Finite-size gap criteria for a qutrit chain with a matrix-product ground state

On an infinite chain with the states |0⟩, |1⟩, |2⟩, Ω has amplitudes ⋯A(s₁)A(s₂)⋯, where
A(0) = [[0,1,0], [0,0,−2], [0,0,0]]
A(1) = [[0,0,0], [2,0,0], [0,3,0]]
A(2) = [[1,0,0], [0,2,0], [0,0,1]]
In H = Σhᵢ, each h projects 3 adjacent sites on the kernel of their density matrix in Ω. Bound the bulk gap Δ.

All bounds are rounded outwards (lower ones down, upper ones up). The percentage width comes from the printed bounds, as does the percentage after “at least”, which is rounded down.

The entries of A(s₁)A(s₂)A(s₃) give the 3-site states that occur in Ω:
(1,1): 2|012⟩ + 4|021⟩ + 2|201⟩ + |222⟩
(1,2): −6|001⟩ + 2|010⟩ + 4|022⟩ + 2|202⟩ + |220⟩
(1,3): −2|002⟩ − 4|020⟩ − 2|200⟩
(2,1): −12|011⟩ + 4|101⟩ + 2|122⟩ + 4|212⟩ + 8|221⟩
(2,2): −12|012⟩ − 6|021⟩ + 4|102⟩ + 2|120⟩ − 12|201⟩ + 4|210⟩ + 8|222⟩
(2,3): 12|010⟩ − 2|022⟩ − 4|100⟩ − 4|202⟩ − 8|220⟩
(3,1): 6|112⟩ + 12|121⟩ + 6|211⟩
(3,2): −18|101⟩ + 6|110⟩ + 12|122⟩ + 6|212⟩ + 3|221⟩
(3,3): −6|102⟩ − 12|120⟩ − 6|210⟩ + |222⟩
They span 9 of 27 dimensions. Products of length 2 span all 3×3 matrices and 3 sites have exactly 9 zero-energy states. So on any longer stretch those differ only by their end indices, and Ω is the infinite chain's only one. The range of h is the orthogonal complement, spanned by these vectors:
|000⟩
|111⟩
|001⟩ + 2|022⟩ − |202⟩; |001⟩ + |010⟩ + |100⟩ + 2|202⟩; |010⟩ + |100⟩ − 2|202⟩ + 2|220⟩; |001⟩ + |010⟩ − 2|100⟩ + |202⟩ + 2|220⟩
|002⟩ − |200⟩; |002⟩ − |020⟩ + |200⟩
|011⟩ − |212⟩ + 2|221⟩; |011⟩ + |101⟩ + |110⟩ + 2|212⟩; |101⟩ + |110⟩ + 2|122⟩ − 2|212⟩; |011⟩ + |101⟩ − 2|110⟩ + 2|122⟩ + |212⟩
|012⟩ − |201⟩; |102⟩ − |210⟩; |012⟩ − |021⟩ + 3|102⟩ − 3|120⟩ + |201⟩ + 3|210⟩; 9|012⟩ − 13|021⟩ − 4|102⟩ + 5|120⟩ + 8|201⟩ − 3|210⟩ + 18|222⟩
|112⟩ − |211⟩; |112⟩ − |121⟩ + |211⟩

H² is H plus anticommutators, and only those of overlapping terms can be negative. Projectors obey {h₁,h₂} ≥ −c(h₁ + h₂), where c² is the largest eigenvalue x < 1 of h₁h₂. Its distinct blocks with such an x above 0:
On the 10 states connected to |0001⟩ h₁ and h₂ have ranks 7 and 7; x = 0.240
On the 4 states connected to |0002⟩ h₁ and h₂ have ranks 3 and 3; (9x − 4)(x − 1)² = 0; x = 4/9
On the 19 states connected to |0011⟩ h₁ and h₂ have ranks 12 and 12; x = 0.373
On the 16 states connected to |0012⟩ h₁ and h₂ have ranks 10 and 10; x = 4/9
So c ≤ 2/3, and likewise 0.983 at distance 2: H² ≥ (1 − 2Σc)H has coefficient −3449/1500 and fails.

Finite-size criteria. Let εₘ be the least nonzero level of m consecutive terms. Here ε₅ ≥ 0.4282, so for weights wⱼ the translates of (Σwⱼhⱼ)² sum to at least ε₅(Σwⱼ)²H/5, by Cauchy–Schwarz. That sum counts the products of terms n apart with weight qₙ = Σwⱼwⱼ₊ₙ. Compared with q₂H², it lacks only products of commuting terms, which are ≥ 0, and h² = h and {h,h′} ≤ h² + h′² bound its excess.
Knabe's flat weights: w = (1, 1, 1, 1, 1), q = (5, 4, 3, 2, 1), so 3H² + 4H ≥ (5²/5)·0.4282H, which is empty unless ε₅ > 4/5.
Gosset and Mozgunov's j(m + 1 − j): w = (5, 8, 9, 8, 5), q = (259, 224, 154, 80, 25), so 154H² + 245H ≥ (35²/5)·0.4282H, which is empty unless ε₅ > 1.

The transfer map E(X) = ΣA(s)XA(s)ᵀ is [[1,1,0], [4,4,4], [0,9,1]] on X₁₁,X₂₂,X₃₃, [[2,−2], [6,2]] on X₁₂,X₂₃ (likewise transposed) and 1 on X₁₃ (likewise transposed). From (x + 4)(x − 1)³(x − 9)(x² − 4x + 16)² = 0 its top eigenvalue is λ = 9, with left eigenvector L = diag(1, 2, 1) and right R = diag(1, 8, 9). The next in modulus is 4.00e^(±0.33πi), so the correlation length is 1.23.

One site has density matrix [[40,0,0], [0,40,0], [0,0,37]]/117. A single mode Σₓe^(ikx)(Oₓ − ⟨O⟩)Ω is orthogonal to Ω, so Δ is at most its energy f/S, where f and S are the Fourier sums over all x of ⟨O₀†HOₓ⟩ and of the connected Cₓ = ⟨O₀†Oₓ⟩. Cₓ and S come from unrounded values. Leaving out each O that repeats a bound:
O | ⟨O⟩ | C₀, C₁, C₂ | f | k | S | Δ ≤
|0⟩⟨0| | 40/117 | 0.225, −0.0998, 0.0292 | 0.356 − 0.237 cos k + 0.00360 cos 2k | π | 0.535 | 1.12
|0⟩⟨1| | 0 | 40/117, −32/351, −32/3159 | 0.593 − 0.442 cos k + 0.0170 cos 2k | 0 | 16/117 | 1.23
|0⟩⟨2| | 0 | 37/117, 80/1053, −206/9477 | 0.3348 − 0.03327 cos k + 0.003182 cos 2k | π/3 | 0.4774 | 0.664
|2⟩⟨0| | 0 | 40/117, 80/1053, −206/9477 | 0.607 + 0.234 cos k + 0.00110 cos 2k | π/3 | 0.503 | 1.44
|2⟩⟨2| | 37/117 | 0.216, 40/1521, −0.0117 | 0.495 + 0.111 cos k − 0.117 cos 2k | 0 | 0.253 | 1.94
Optimizing a plane wave of one tensor B that replaces the A's on 1, 2, 3, 4 sites (18, 54, 162, 486 parameters, 2 s) gives Δ ≤ 0.427, 0.419, 0.411, 0.411 at k = 13π/48.

The lower bounds from each length follow, but no length makes a finite-size criterion positive. A semidefinite program also finds a γ for which H² − γH splits into positive m-term pieces and positive distant products, so Δ ≥ γ.
m | largest matrix | εₘ ≥ | unknowns in the program | γ | seconds
3 | 51 | 0.4167 | 458 | 0.177 | 0.2
4 | 141 | 0.4176 | 4210 | 0.359 | 14
5 | 393 | 0.4282 | – | not run | 0.4

So 0.359 ≤ Δ ≤ 0.411, a width of 13% of the upper bound. The level ε₅ exceeds Δ by at least 4.1%.

Multiplying A(0) by t and rebuilding h gives these brackets, from γ on 3 terms and B on 3 sites:
t | correlation length | Δ
1/3 | 1.27 | 0.0717 to 0.135
1/2 | 1.22 | 0.121 to 0.237
1 | 1.23 | 0.177 to 0.411
2 | 2.51 | 0.0912 to 0.261
3 | 3.78 | 0.0498 to 0.129